Quantum free energy of a crystal with the zincblende structure at T = 1/4

An infinite crystal has lattice vectors (0, 2, 2), (2, 0, 2) and (2, 2, 0), with A of mass 2 at (0, 0, 0) and B of mass 1 at (1, 1, 1). Each pair along a unit vector n has energy ½κ(n·(u − u′))² in its displacements, with κ = 4 at distance √3 and κ = 1 at distance 2√2. With ħ and Boltzmann's constant 1, bound W, the excess of the quantum over the classical free energy per mode.

Bounds are rounded outwards (lower ones down, upper ones up), and the gaps between them come from the printed numbers.

W is the mean of g = T ln(sinh y/y), y = 2√x, over the eigenvalues x = ω² of D, the matrix of force constants with each row divided by the mass of its site. As a sum of T ln(1 + x/ν²) over Matsubara frequencies ν, g(x) has derivatives of alternating sign. Since (a − b)² ≤ 2a² + 2b² for each spring, x is at most twice the highest ω² of one atom with the rest clamped, so x ≤ 56/3.

Site A has four springs of 4 to mass 1 and twelve springs of 1 to mass 2, so its own block of D has eigenvalues 14/3, 14/3, 14/3 and it adds to tr D² 3×(14/3)² + 4×8 + 12×1/4 = 301/3.
Site B has four springs of 4 to mass 2 and twelve springs of 1 to mass 1, so its own block of D has eigenvalues 28/3, 28/3, 28/3 and it adds to tr D² 3×(28/3)² + 4×8 + 12×1 = 916/3.

For k = 0, 1, …, the moments mₖ = ⟨xᵏ⟩ begin 1, 7, 1217/18, 17507/24, 21371615/2592, 496028933/5184. The means of (56/3 − x)xᵏ begin 35/3, 1135/18, 115045/216, 13922497/2592, then about 58226.2. These means, and the rules and series below, use the unrounded moments.

A Gauss, Radau or Lobatto rule replaces the spectrum by a few weighted nodes with the same moments up to order K, fixing none, one or both ends of x's range as nodes. The others are the roots of a polynomial that is orthogonal under the weight which vanishes at those ends. The rule integrates a Hermite interpolant of g, whose remainder has one sign, so rules with a node at 0 give lower bounds and the others upper bounds.
K = 1: Lobatto gives (5/8) g(0) + (3/8) g(56/3), so W ≥ 0.542.
   Gauss gives g(7), so W ≤ 0.734.
K = 2: Radau gives (335/1217) g(0) + (882/1217) g(1217/126), so W ≥ 0.669.
   Radau gives (490/557) g(227/42) + (67/557) g(56/3) ≈ 0.5321 + 0.1742, so W ≤ 0.707.
K = 3: Lobatto gives 0.2251 g(0) + 0.7304 g(8.447) + 0.04447 g(56/3) ≈ 0 + 0.613 + 0.064, so W ≥ 0.677.
   Gauss, from the roots of 2412x² − 33201x + 69329, gives 0.4864 g(2.567) + 0.5136 g(11.20) ≈ 0.164 + 0.526, so W ≤ 0.690.
K = 4: Radau, from the roots of x² − 15.697032x + 47.405066, gives 0.1084 g(0) + 0.4455568 g(4.081005) + 0.4460802 g(11.61603) ≈ 0 + 0.217267 + 0.468827, so W ≥ 0.6860.
   Radau, from the roots of 3480300x² − 45227049x + 85556069, gives 0.449113 g(2.298) + 0.541474 g(10.697) + 0.00941320 g(56/3) ≈ 0.13779 + 0.53741 + 0.01363, so W ≤ 0.6889.

Gaps are relative to the last row's midpoint, W ≈ 0.688, and some odd K are skipped.
K | W ≥ | W ≤ | gap/W
5 | 0.6868 | 0.6880 | 0.17%
6 | 0.68754 | 0.68789 | 0.051%
7 | 0.68761 | 0.68777 | 0.023%
8 | 0.687709 | 0.687750 | 0.0060%
10 | 0.6877240 | 0.6877303 | 0.00092%
12 | 0.68772690 | 0.68772778 | 0.00013%
These rules and 12 exact moments took 0.7 s. The Wigner–Kirkwood series begins 7/6 − 1217/810 + 5002/1215 − 4274323/306180 ≈ −10.18, with growing terms. At K = 8, knowing only x ≤ 112/3 gives W ≤ 0.687755, and having no ceiling W ≤ 0.687761, which multiply the gap by 1.1 and 1.3.

The derivatives of √x alternate too, so the K = 12 rules put the zero-point energy per mode at 1.2395 ≤ ⟨ω⟩/2 ≤ 1.2408.